Hydrogen in a hard sphere with a magnetic field

In atomic units and without spin, H = ½(p + A)² − 1/r, with A = 0.1(−y, x, 0), in the continuum ball r < 6, with ψ = 0 at its wall. Enclose E, the lowest level with L_z = −2 and even parity in z. Levels are counted within that sector.

Bounds are rounded outwards (lower ones and floors down, upper ones up). Gaps come from the printed numbers.

Split off U = 0.005(x² + y²), which is at least 0 in the ball. The rest, including 0.1L_z, separates, and local energies bound its first levels:
level | orbital | at least
1 | 3d | −0.0197
2 | 5g | 0.4875
3 | 4d | 0.6020

Try f = r²(6 − r)Y(2, −2), where Y(ℓ, m) are normalized spherical harmonics with Condon–Shortley signs.
  (x² + y²)Y(2, −2) = r²[(6/7)Y(2, −2) − (2√3/21)Y(4, −2)], and ⟨r²⟩ = 1008/55.
With ⟨½p²⟩ = 1/2 and ⟨1/r⟩ = 1/4, ⟨H⟩ ≈ 0.5 − 0.25 − 0.2 + 0.078545, so E ≤ 0.1286, and the variance is 0.1366. Temple's bound E ≥ ⟨H⟩ − variance/(ρ − ⟨H⟩) needs a floor ρ under level 2 but above ⟨H⟩, and 0.4875 is one.

To raise it, replace U by sU, so that every level rises with s. A floor ρ for one level then stays valid at larger s. There, each negative root of (H − ρ)v = μ(H − ρ)²v in a basis gives a floor ρ + 1/μ for one of the levels below (Lehmann). With 56 polynomials, and each s chosen beforehand from their Ritz values:
s | floor used | new floors, from level 1 | seconds, given the matrices
1 | 0.6020 for level 3 | 0.0403, 0.5409 | 0.002
With ρ = 0.5409 as the floor for level 2, the single function f gives about 0.12855 − 0.1366/0.4124, so E ≥ −0.21. Four orthogonal functions, each normalized, do better:
function | row of H | row of H² | coefficient
r²(6 − r)Y(2, −2) | 0.1285, 0.2697, −0.0161, 0 | 0.15317, 0.57547, −0.01713, −0.01429 | 100
r²(6 − r)(r − 21/5)Y(2, −2) | 0.2697, 0.9027, −0.0100, −0.0123 | 0.57547, 2.27679, −0.03000, −0.05342 | −24
r⁴(6 − r)Y(4, −2) | −0.0161, −0.0100, 0.7343, 0.5377 | −0.01713, −0.03000, 1.25408, 3.17544 | 5
r⁴(6 − r)(r − 33/7)Y(4, −2) | 0, −0.0123, 0.5377, 2.0957 | −0.01429, −0.05342, 3.17544, 11.11759 | −1
That mixture has ⟨H⟩ ≈ 511.181/10602 ≈ 0.0482, ⟨H²⟩ ≈ 81.95407/10602 ≈ 0.00773 and variance 0.00541, so 0.037 ≤ E ≤ 0.049.

Lehmann's lower bound is Temple's for the best mixture. Here it and Ritz's upper bound use polynomials in r, x, y and z that vanish at the wall, and Δ ≈ 0.501 is the distance to level 2.
degree | functions | Lehmann from 0.4875 | Lehmann from 0.5409 | Ritz | gap/Δ | seconds, given the matrices
3 | 1 | −0.26 | −0.21 | 0.13 | 0.68 | 0.003
4 | 2 | 0.0362 | 0.0375 | 0.0439 | 0.013 | 0.003
5 | 4 | 0.04026 | 0.04031 | 0.04053 | 4.4e-4 | 0.003
6 | 6 | 0.040316 | 0.040335 | 0.040408 | 1.5e-4 | 0.003
7 | 9 | 0.0403954 | 0.04039603 | 0.04039672 | 1.4e-6 | 0.003
9 | 16 | 0.0403965592 | 0.0403965596 | 0.0403965632 | 7.2e-9 | 0.003

The best function has ⟨x² + y²⟩ ≈ 11.7 (f has 15.7), and its largest weights are 0.99937 on Y(2, −2), 6.2e-4 on Y(4, −2) and 2.2e-7 on Y(6, −2) (uncertified).

Scaling the applied field:
factor | steps in s | level 2's floor before | after | lower | upper
0.1 | 0 | 0.6675 | 0.6675 | 0.160956 | 0.160957
0.3 | 0 | 0.6275 | 0.6275 | 0.125868 | 0.125869
0.7 | 0 | 0.5475 | 0.5475 | 0.070139 | 0.070141
1 | 1 | 0.4875 | 0.5409 | 0.040396 | 0.040397
1.3 | 1 | 0.4275 | 0.5161 | 0.020131 | 0.020132